A lower bound on the ²S energy of Ru³⁷⁺, starting from three moments of the distance between electrons

In Ru³⁷⁺, N = 7 electrons move around a fixed nucleus of charge Z = 44. In atomic units their nonrelativistic Hamiltonian is H = Σ h_i + Σ 1/r_ij, with h = −½∇² − Z/r and the second sum over the 21 pairs. We bound E, the lowest energy with total spin S = 1/2, orbital angular momentum L = 0 and even parity, in the continuum and not just in a basis set. H conserves those and the z components of S and L, so we fix them all. States and levels of H always mean those of this sector. Working is shown rounded, but the final bounds have been verified in interval arithmetic from the exact integrals. Bounds on E are rounded outwards, and the windows between them come from the printed numbers. Some other working uses unrounded values, so its last digits may not match, and a number printed as zero may only be small.

Shells and pairs
The levels of h are −Z²/2n², which is −968 for the K shell (1s) and −242 for the L shell (2s and 2p). Call everything orthogonal to them external, or X. There h ≥ −Z²/18 = −107.6. The lowest occupation of the shells is K²L⁵, with a one-electron energy of −(13/8)Z² = −3146. Its only ²S term comes from the configuration 1s² 2s 2p⁴.

The mean of any function of r₁₂ in a pair state is a combination of the direct and exchange radial integrals F^k and G^k of its k-th Legendre component. For Z = 1 these are:
integral | r₁₂ | 1/r₁₂ | 1/r₁₂²
F⁰(1s,1s) | 35/16 | 5/8 | 2/3
F⁰(1s,2s) | 1007/162 | 17/81 | 0.09007
G⁰(1s,2s) | −896/19683 | 16/729 | 512/10935
F⁰(1s,2p) | 2549/486 | 59/243 | 0.08833
G¹(1s,2p) | −896/2187 | 112/2187 | 256/3645
F⁰(2s,2s) | 2167/256 | 77/512 | 4/105
F⁰(2s,2p) | 2001/256 | 83/512 | 17/420
G¹(2s,2p) | −837/256 | 45/512 | 3/56
F⁰(2p,2p) | 1815/256 | 93/512 | 11/210
F²(2p,2p) | −165/256 | 45/512 | 2/21

They scale as 1/Z, Z and Z². Here are the pair states at Z = 44, with the mean number of pairs that the ²S term has in each.
pair | number | integrals | ⟨r₁₂⟩ | ⟨1/r₁₂⟩ | ⟨1/r₁₂²⟩
1s² ¹S | 1 | F⁰ | 0.04972 | 27.50 | 1291
1s2s ¹S | 1/2 | F⁰ + G⁰ | 0.1402 | 10.20 | 265.0
1s2s ³S | 3/2 | F⁰ − G⁰ | 0.1423 | 8.269 | 83.72
1s2p ¹P° | 2 | F⁰ + (1/3)G¹ | 0.1161 | 11.43 | 216.3
1s2p ³P° | 6 | F⁰ − (1/3)G¹ | 0.1223 | 9.932 | 125.7
2s² ¹S | 0 | F⁰ | 0.1924 | 6.617 | 73.75
2s2p ¹P° | 1 | F⁰ + (1/3)G¹ | 0.1529 | 8.422 | 112.9
2s2p ³P° | 3 | F⁰ − (1/3)G¹ | 0.2024 | 5.844 | 43.79
2p² ¹S | 4/3 | F⁰ + (2/5)F² | 0.1553 | 9.539 | 175.2
2p² ³P | 3 | F⁰ − (1/5)F² | 0.1641 | 7.219 | 64.53
2p² ¹D | 5/3 | F⁰ + (1/25)F² | 0.1605 | 8.147 | 108.8
The pairs 2s² ¹S and 2p² ¹S have the same symmetry. The element between them, −G¹(2s,2p)/√3, is 0.04290 for r₁₂ and −2.233 for 1/r₁₂.

The upper bound
Summed over the pairs, the repulsion is 27.50 + (1/2)·10.20 + (3/2)·8.269 + 2·11.43 + 6·9.932 + 8.422 + 3·5.844 + (4/3)·9.539 + 3·7.219 + (5/3)·8.147 = 201.4, so the hydrogenic state has the energy −2944.6. With Z − q in place of Z in its orbitals, it has −(13/8)(Z² − q²) + 4.577(Z − q). That is least at q = 1.41, and gives E ≤ −2947.8. Hydrogenic orbitals with the separate charges 43.6 for 1s, 42.2 for 2s and 41 for 2p, made orthogonal in order of n, give E ≤ −2950.0.

A first lower bound
Bazley's inequality says that 1/r₁₂ ≥ Π(Π r₁₂ Π)⁻¹Π for any projector Π on pair states. For each pair we may choose Π according to where the other electrons are, since that commutes with everything that acts on the pair. Take Π to project on the KK, KL or LL pair states, whichever makes the number of K electrons 2. The resulting Hamiltonian conserves the occupation of the shells. With two K electrons, each pair within the K and L shells keeps a repulsion of 1/⟨r₁₂⟩. The exception is 2s² ¹S with 2p² ¹S, whose 2 × 2 matrix has to be inverted. That gives them 5.539 and 6.863, with −1.530 between them. All other pairs keep nothing.

In K²L⁵ the repulsion kept is 20.11 + (1/2)·7.131 + (3/2)·7.027 + 2·8.613 + 6·8.176 + 6.541 + 3·4.940 + (4/3)·6.863 + 3·6.095 + (5/3)·6.229 = 159.7, which gives an energy of −2986.3. In K²L⁴X, the K and L electrons must have spin 0 or 1. Of such terms, 1s² 2s² 2p² with 1s² 2p⁴ ³P keeps the least repulsion, 20.11 + 7.131 + 3·7.027 + 8.613 + 3·8.176 + 5.539 + 6.541 + 3·4.940 + 6.095 = 114.5 in 1s² 2s² 2p², likewise 123.4 in 1s² 2p⁴, and −0.9 between them. The lower eigenvalue of that matrix is 114.4. In the same way, each other occupation that occurs in the sector has a floor under its energy.
occupation | one-electron energy ≥ | lowest term | repulsion kept | floor
K²L⁴X | −3011.6 | 1s² 2s² 2p² with 1s² 2p⁴ ³P | 114.4 | −2897.2
K²L³X² | −2877.1 | 1s² 2s² 2p with 1s² 2p³ ²P° | 80.9 | −2796.2
KL⁶ | −2420.0 | – | 0 | −2420.0
KL⁵X | −2285.6 | – | 0 | −2285.6
KL⁴X² | −2151.1 | – | 0 | −2151.1
L⁷ | −1694.0 | – | 0 | −1694.0
L⁶X | −1559.6 | – | 0 | −1559.6
L⁵X² | −1425.1 | – | 0 | −1425.1
Of the remaining occupations that symmetry doesn't rule out, K²L²X³ has the lowest floor, −2689.2.
Every floor is higher, so E ≥ −2986.4.

Spending the spare energy
The other occupations have energy to spare, and we can trade it for more repulsion in the lowest one. Write V = 1/r₁₂, W = Π(Π r₁₂ Π)⁻¹Π and Q = 1 − Π. Bazley's inequality loses Δ = ΠVΠ − W. For any operator Y, expanding (1 − r₁₂Y)†V(1 − r₁₂Y) ≥ 0 gives V ≥ Y + Y† − Y†r₁₂Y. With Y = (1 − τ)W + τVΠ, that is V ≥ ΠVΠ − (1 − τ)²Δ + τ(QVΠ + ΠVQ). The last term takes the pair out of Π, and we remove it by completing a square with any κ > 0:
V ≥ ΠVΠ − (1 − τ)²Δ − τ²σ²/κ − κQ, where σ² = ΠV²Π − (ΠVΠ)².
The best τ is Δκ/(Δκ + σ²), which recovers τΔ. In return, a pair that is outside Π now attracts with strength κ. We use this only where the other electrons' shells are those of K²L⁵ less a pair in Π, with its own κ and τ for KK, KL and LL pairs, and keep Bazley's inequality elsewhere.

For example, 1s2p ³P° has Δ = 9.932 − 1/0.1223 = 1.76 and σ² = 125.7 − 9.932² = 27.0. For small κ a class of pairs recovers about κΔ²/σ². Q can be divided as well. Let a pair with both electrons external pay κ′ in place of κ. If σ′² is the share of σ² that comes from such states, then σ²/κ becomes (σ² − σ′²)/κ + σ′²/κ′. Finding σ′² takes further exact integrals, beyond the three moments. Summed over the pairs:
pairs | Δ | σ² | σ′² | Δ²/σ²
KK | 7.39 | 534 | 371 | 0.10
KL | 19.6 | 437 | 162 | 0.88
LL | 14.7 | 284 | 181 | 0.76

Each other occupation pays for every pair whose removal leaves the same shells as removing a pair from K²L⁵. Its spare energy, the height of its floor above −2986.3, has to cover both that payment and the gain in the bound.
occupation | spare energy | payment
K²L⁴X | 89.1 | 2κ_KL + 4κ_LL
K²L³X² | 190.1 | κ′_LL
KL⁶ | 566.3 | 6κ_KK + 15κ_KL
KL⁵X | 700.8 | κ_KK + 5κ_KL
KL⁴X² | 835.2 | κ′_KL
L⁷ | 1292 | 21κ_KK
L⁶X | 1427 | 6κ_KK
L⁵X² | 1561 | κ′_KK

The occupation with the least to spare for each payment is K²L⁴X. A unit of its spare energy buys at first 0.88/2 = 0.44 from KL pairs or 0.76/4 = 0.19 from LL pairs, if κ′ = κ. It pays nothing for KK pairs, so only the other occupations limit κ_KK. We optimize the prices in several forms, to two digits, and note which occupation has the least left over.
form | κ_KK | κ_KL | κ_LL | κ′_KK | κ′_KL | κ′_LL | least left over | gain
all equal | 12 | 12 | 12 | 12 | 12 | 12 | K²L⁴X | 13.5
only KK pairs | 61 | 0 | 0 | 61 | 0 | 0 | L⁷ | 3.4
only KK and KL pairs | 19 | 29 | 0 | 19 | 29 | 0 | KL⁶ | 12.6
only KK and LL pairs | 61 | 0 | 19 | 61 | 0 | 19 | L⁷ | 10.7
κ′ = κ in each class | 46 | 18 | 9.2 | 46 | 18 | 9.2 | K²L⁴X | 16.3
all free | 49 | 16 | 8.2 | 1500 | 810 | 160 | K²L⁴X | 23.0

The proof
KK pairs: σ²/κ is 164/49 + 371/1500 = 3.58, so take τ = 0.67 ≈ 7.39/(7.39 + 3.58). The loss is 0.33²·7.39 + 0.67²·3.58 = 2.41.
KL pairs: σ²/κ is 275/16 + 162/810 = 17.4, so take τ = 0.53 ≈ 19.6/(19.6 + 17.4). The loss is 0.47²·19.6 + 0.53²·17.4 = 9.20.
LL pairs: σ²/κ is 103/8.2 + 181/160 = 13.7, so take τ = 0.52 ≈ 14.7/(14.7 + 13.7). The loss is 0.48²·14.7 + 0.52²·13.7 = 7.11.
So K²L⁵ keeps a repulsion of 201.4 − 18.8 = 182.6, for an energy of −2963.4. After paying, the lowest other floors are −2897.2 − 2·16 − 4·8.2 = −2962.0 for K²L⁴X, −2151.1 − 810 = −2961.1 for KL⁴X² and −2796.2 − 160 = −2956.2 for K²L³X².

Result
−2963.4 ≤ E ≤ −2950.0. The window of 13.4 is 6.7% of the hydrogenic state's repulsion, where Bazley's inequality alone left 36.4.